The Hartree–Fock weight in fulminic acid, from energy moments

Fulminic acid, HCNO, is linear, in the order H–C–N–O along z. It has C–H = 1.07 Å, C–N = 1.17 Å and N–O = 1.20 Å. Ĥ is the Coulomb Hamiltonian of 10 electrons (12 more are frozen) in 8 orbitals: 7σ² 1π⁴ 2π⁴ of Hartree–Fock (RHF) in cc-pVDZ, and the span of their 3 most occupied MP2 natural virtuals. Its rounded integrals define a finite-basis problem, not the continuum one. Energies are in mEh, with totals counted from E(RHF) = −167.642 Eh. The Fock levels are 7σ −726 (70% on O), 1π −675 (52% on N), 2π −401 (54% on O), 3π 291 (45% on C) and 8σ 816 (56% on O). Percentages are uncertified weights of orbitals on atoms and, below, of vectors in excitations i → a of the RHF determinant (only the largest are listed).

ψ is the lowest of 326 ¹A₁ states (in C₂v), with energy E₀. Bound w = |⟨Φ|ψ⟩|², for the RHF determinant Φ, from its Lanczos coefficients a_k (diagonal) and b_k, which encode its energy moments, and a sharp floor under the second level. Bounds are rounded outwards. Widths are taken from the printed bounds; other table entries, intermediate steps and diagnostics use unrounded values.

As exceptions, (V/D)², the share of the variance and the share of the slack come from the printed numbers.

The second ¹A₁ level (93% 2π → 3π), rounded down, is β = 206. A verified Cholesky factorization of Ĥ − β plus a rank-one term proves that only ψ lies below it (this step needs the whole matrix, and is not timed below). So w is Φ's whole weight below 206. These are the heaviest excitations in ψ, each with the norm V and mean energy D of its part of ĤΦ, and the first-order weight (V/D)² (all uncertified):
excitation | coupling V | energy D | (V/D)² | weight in ψ
2π² → 3π² | 274 | 1261 | 0.047 | 0.045
1π² → 3π² | 220 | 1568 | 0.020 | 0.013
7σ 1π → 3π 8σ | 189 | 2040 | 0.0086 | 0.0065
7σ 2π → 3π 8σ | 167 | 1929 | 0.0075 | 0.0051
7σ² → 8σ² | 148 | 2206 | 0.0045 | 0.0026

Their V² make up 97% of the variance, b₁² = 464.08². With a₁ = 0, Cantelli's inequality gives w ≥ 206²/(206² + 464.08²) ≈ 0.164. Next, a₂ = 1928.02, so the Ritz values are 964.01 ∓ √(964.01² + 464.08²) = −105.89 and 2033.91. As E₀ is below the first, averaging (Ĥ − 2033.91)² in Φ gives w ≤ (464.08² + 2033.91²)/2139.80² ≈ 0.951 (Gauss). For the other side, the pivots of the Lanczos matrix minus β start from d₁ = −206, with d₂ = 1928.02 − 206 + 464.08²/206 = 2767.5. Closing the chain with a* = β + b₂²/d₂ = 206 + 962.59²/2767.5 = 540.8 makes β an eigenvalue, with the levels −227.1, 206 and 2489.9 (Gauss–Radau) and the lowest eigenvector (1, −0.4893, 0.6134). No spectrum with these moments has less weight below β (Chebyshev–Markov–Stieltjes), so w ≥ 1/(1 + 0.4893² + 0.6134²) ≈ 0.618.

Repeating this for 10 steps (1 ms to find a_k and b_k), the lowest levels also enclose E₀ (Lehmann, Ritz). The last column uses the uncertified w = 0.91553:
k | a_k | b_k | d_k | a* | E₀ ≥ | E₀ ≤ | w ≥ | w ≤ | width/(1 − w)
1 | 0 | 464 | −206 | −840 | −1045.6 | 0 | 0.164 | 1 | 9.9
2 | 1928 | 963 | 2768 | 541 | −227.1 | −105.8 | 0.618 | 0.951 | 3.9
3 | 3439 | 1789 | 2898 | 1310 | −151.8 | −120.4 | 0.811 | 0.933 | 1.4
4 | 4228 | 2045 | 2918 | 1639 | −135.1 | −124.8 | 0.875 | 0.925 | 0.59
5 | 4513 | 1793 | 2874 | 1324 | −129.5 | −126.4 | 0.903 | 0.920 | 0.20
6 | 3421 | 1617 | 2097 | 1453 | −128.1 | −127.0 | 0.9109 | 0.9177 | 0.081
7 | 2779 | 1031 | 1326 | 1008 | −127.64 | −127.33 | 0.9137 | 0.9162 | 0.030
8 | 3071 | 1490 | 2064 | 1282 | −127.500 | −127.402 | 0.91486 | 0.91573 | 0.010
9 | 3274 | 1125 | 1992 | 842 | −127.447 | −127.424 | 0.91534 | 0.91558 | 0.0028
10 | 2968 | 1263 | 2126 | 956 | −127.4338 | −127.4284 | 0.915482 | 0.915542 | 0.00071

At k = 3, 86% of the slack is in the lower bound, whose spectrum puts 0.14 at 206. The true second level has no weight, and the heaviest excited levels have 0.0083 at 443 (65% 2π → 3π), 0.0064 at 1027 (38% 1π² → 3π²) and 0.012 at 1278 (43% 1π² → 3π²), uncertified. Lowering β to 39 or −61 would leave w ≥ 0.595 or 0.174. Knowing E₀ = −127.43 would give Eckart's w ≥ 206/333.43 ≈ 0.617, and Gordon's w ≤ 1/(1 + (127.43/464.08)²) ≈ 0.930, and then [0.871, 0.921] at k = 2, [0.902, 0.918] at k = 3 and [0.9111, 0.9165] at k = 4.

Varying N–O, with new orbitals each time:
N–O | b₁ | a₂ | b₂ | β | w ≥ (Cantelli) | w at k = 2 | w later | heaviest excitation
1.00 Å | 397 | 1607 | 757 | 243 | 0.272 | [0.722, 0.949] | [0.9214, 0.9235] at k = 6 | 5.2% 2π² → 3π²
1.20 Å | 464 | 1928 | 963 | 206 | 0.164 | [0.618, 0.951] | [0.9137, 0.9162] at k = 7 | 4.5% 2π² → 3π²
1.40 Å | 445 | 1650 | 769 | 183 | 0.144 | [0.633, 0.941] | [0.8998, 0.9040] at k = 7 | 2.6% 2π² → 3π²
1.60 Å | 421 | 1569 | 664 | 203 | 0.188 | [0.704, 0.941] | [0.9058, 0.9093] at k = 7 | 2.8% 1π² → 3π²
1.90 Å | 426 | 1756 | 711 | 305 | 0.338 | [0.794, 0.950] | [0.9270, 0.9292] at k = 5 | 2.9% 1π² → 3π²

So w is lower at 1.40 Å than at any other value shown.